Magnetization steps of spins 1 on a Möbius ladder with 6 rungs

All 12 sites have spin s = 1. H = Σ J Sᵢ·Sⱼ over 18 bonds:
J = 1 on the path 1–2–…–12, 1–7, 1–12, 2–8, 3–9, 4–10, 5–11, 6–12
Bound the lowest energy E(S) of each total spin. With M the total Sᶻ, which M are provably the ground state's in H − hM?

Bounds on E(S) are rounded outwards (lower ones down, upper ones up), and the largest ε is rounded up. Gaps, steps and percentages come from the printed numbers.

The polarized state has E(12) = 18×1 = 18. A magnon Σ uᵢS⁻ᵢ lowers this by ε if εuᵢ = Σⱼ J sⱼ(uᵢ − uⱼ). Here Σⱼ J sⱼ is 3 on every site, which leads to ε(ε − 1)²(ε − 3)²(ε − 4)³(ε² − 8ε + 13)² = 0. The largest ε is the top root of ε² − 8ε + 13, just under 5.7321 (2-fold). With each spin split into 2s spins 1/2, magnons are bosons whose hard cores and SᶻSᶻ repulsion (J > 0) only raise the energy, so E(12 − k) ≥ 18 − 5.7321k, and ε is the saturation field.

For S = 6, split H − 3M into solvable pieces and their symmetry images, whose minima add up to a lower bound. S(A) sums the spins on the sites A, and a ⊗ b → c gives the sizes of two spins and of their sum. M′ is a piece's own M:
  0.5 S₁·S₂ − 0.5M′ is least at 1 ⊗ 1 → 0: 0.5×(−2) − 0.5×0 = −1 [12 images]
  0.5 S(1,6)·S(7,12) − M′ is least at 2 ⊗ 2 → 1: 0.5×(−5) − 1×1 = −3.5 [6 images]
Bonds in several pieces get their full J: 2×0.5 = 1 on 1–2, 1–7 (and bonds equivalent by symmetry). The pieces' fields total 2×1 + 2×0.5 = 3 on every site. The sum is −12×1 − 6×3.5 = −33, so at M = S, E(S) ≥ −33 + 3S.

A moment bound minimizes ⟨H⟩ requiring only ⟨O†O⟩ ≥ 0 for spin polynomials O of a given degree (at degree 3, scalars and vectors on connected sites), and that S² acts as S(S+1) in the moments used. From degree 2 it also uses two facts about a sector's lowest state: ⟨[H, Sᵢ·Sⱼ×Sₖ]⟩ = 0, and ⟨[O, [H, O]]⟩ ≥ 0 for O = Σ c Sᵢ·Sⱼ. At S = 6 the sizes are 6 (<0.1 s), 126 (0.1 s) and 532 (0.6 s) moments. Certified bounds on E(S), with the pieces retuned for each S:
S | multiplets | magnons ≥ | pieces ≥ | degree 1 ≥ | degree 2 ≥ | degree 3 ≥ | trial ≤
11 | 11 | 12.267 | 12.000 | −1.259 | 11.904 | 12.237 | 12.268
10 | 66 | 6.535 | 6.000 | −6.513 | 6.305 | 6.602 | 6.880
9 | 274 | 0.803 | 0.000 | −11.290 | 1.195 | 1.524 | 1.927
8 | 869 | −4.929 | −5.000 | −15.589 | −3.425 | −3.073 | −2.575
7 | 2211 | −10.661 | −10.000 | −19.410 | −7.551 | −7.194 | −6.619
6 | 4642 | −16.393 | −15.000 | −22.754 | −11.179 | −10.830 | −10.214
5 | 8162 | −22.125 | −18.000 | −25.620 | −14.302 | −13.973 | −13.304
4 | 12,078 | −27.857 | −21.000 | −28.008 | −16.910 | −16.613 | −15.936
3 | 14,938 | −33.589 | −24.000 | −29.919 | −18.999 | −18.733 | −18.090
2 | 15,026 | −39.321 | −24.000 | −31.352 | −20.557 | −20.306 | −19.768
1 | 11,298 | −45.054 | −24.000 | −32.307 | −21.573 | −21.327 | −20.976
0 | 4213 | −50.786 | −24.000 | −32.785 | −22.072 | −21.809 | −21.746

Relative to the spectrum's width, about 18 + 21.746 = 39.746, the worst gaps to the trial energies are 73% for magnons (at S = 0), 15% for pieces (at S = 3), 34% for degree 1 (at S = 11), 2.5% for degree 2 (at S = 5) and 1.7% for degree 3 (at S = 4).

M = S is lowest wherever its trial energy − hS is below the lower bound − hS′ of every other spin S′. That proves these steps below saturation:
  M = 0 between h = 0 and −21.327 + 21.746 = 0.419
  M = 10 between h = 6.88 − 1.524 = 5.356 and 12.267 − 6.88 = 5.387
  M = 11 between h = 12.268 − 6.602 = 5.666 and 18 − 12.268 = 5.732
The widest of these, at M = 0, spans 7.3% of the saturation field. The table leaves M = 1, 2, 3, 4, 5, 6, 7, 8 and 9 undecided.